Relaxation rate of a birth–death process with mate-limited reproduction

A count n = 0, 1, 2, … rises by one at rate b(n) = (n + 1) + 4n²/(n + 2) (stimulated and spontaneous emission + mate-limited reproduction) and falls by one at rate d(n) = 4n + 0.05n(n − 1)(n − 2) (decay + three-body loss). Bound the generator's gap Δ, with no cut-off on n.

Bounds are rounded outwards (lower ones down, upper ones up), and the constant B in Hardy's inequality is rounded up. Percentages come from the printed bounds.

For any observable f, the differences f(n+1) − f(n) decay under a tridiagonal matrix whose row n is −d(n), a(n) = b(n) + d(n+1), −b(n+1). Constants drop out, so its lowest level is Δ. A positive trial vector with successive ratios v(n) gives Chen's Barta-type bound Δ ≥ inf κ(n), κ = a(n) − d(n)/v(n−1) − b(n+1)v(n).
With v = 1, κ = (3n⁴ + 12n³ − 17n² − 118n + 200)/[20(n + 2)(n + 3)], and runs 5/3, 1/3, 0.1, 13/30, 1.18, 16/7, …. Its least value is at n = 2, so Δ ≥ 1/10.

From π(n+1)/π(n) = b(n)/d(n+1), the equilibrium π runs 0.657, 0.164, 0.068, 0.039, 0.025, 0.017, 0.012, 0.0076, 0.0046, 0.0026, …, with median 0. Hardy's inequality gives Δ ≥ 1/(4B), where B is the largest product of a tail's probability and the resistance Σ1/(πb) between it and the median. From the unrounded π, the largest is 0.1105 × 5.437 for n ≥ 3. So Δ ≥ 1/(4 × 0.601) ≥ 0.415.

To force κ ≥ x, take p(n) = b(n+1)v(n) from the pivots p(n) = a(n) − x − b(n)d(n)/p(n−1):
n | b | d | a | p at x = 1.29, rounded down | at 1.3, up
0 | 1 | 0 | 5 | 3.71 | 3.7
1 | 10/3 | 4 | 34/3 | 6.449 | 6.43
2 | 7 | 8 | 19.3 | 9.326 | 9.291
3 | 11.2 | 12.3 | 28.4 | 12.33 | 12.28
4 | 47/3 | 17.2 | 116/3 | 15.52 | 15.43
5 | 142/7 | 23 | 352/7 | 18.93 | 18.75
6 | 25 | 30 | 63.5 | 22.59 | 22.2
7 | 268/9 | 38.5 | 3536/45 | 26.53 | 25.64
8 | 34.6 | 48.8 | 95.8 | 30.86 | 28.65
9 | 434/11 | 61.2 | 1270/11 | 35.92 | 29.88
10 | 133/3 | 76 | 827/6 | 42.74 | 23.78
11 | 640/13 | 93.5 | 2122/13 | 54.24 | −31.63
12 | 379/7 | 114 | 6718/35 | – | –
As p(11) ≥ b(12), continue with v = 1. Then κ(12 + j) − 1.29 ≥ (15j⁴ + 780j³ + 14906j² + 123229j + 369310)/[100(j + 14)(j + 15)] ≥ 0, so Δ ≥ 1.29. The pivot −31.63 shows that a finite block has a level at or below 1.3, so Δ ≤ 1.3.

The same two tests, with x optimized:
pivots kept | tail v | Δ ≥ | Δ ≤ | width over the best upper bound | seconds
2 | 1 | 0.0999 | 3.34 | 250% | 0.1
5 | 1 | 0.724 | 1.79 | 82% | 0.1
7 | 1 | 1.07 | 1.47 | 31% | 0.1
10 | 1 | 1.277 | 1.316 | 3.0% | 0.1
12 | 1 | 1.2916 | 1.2971 | 0.43% | 0.1
15 | 1 | 1.29341 | 1.29358 | 0.013% | 0.1
17 | 1 | 1.29345 | 1.29347 | 0.0015% | 0.1

So 1.29345 ≤ Δ ≤ 1.29347, a width of 0.0015% of the upper bound. Hardy reaches 32% of that bound, and v = 1 reaches 7.7%. The test function n has ⟨b⟩/Var n ≈ 3.765/2.545, about 1.14 times that bound (uncertified).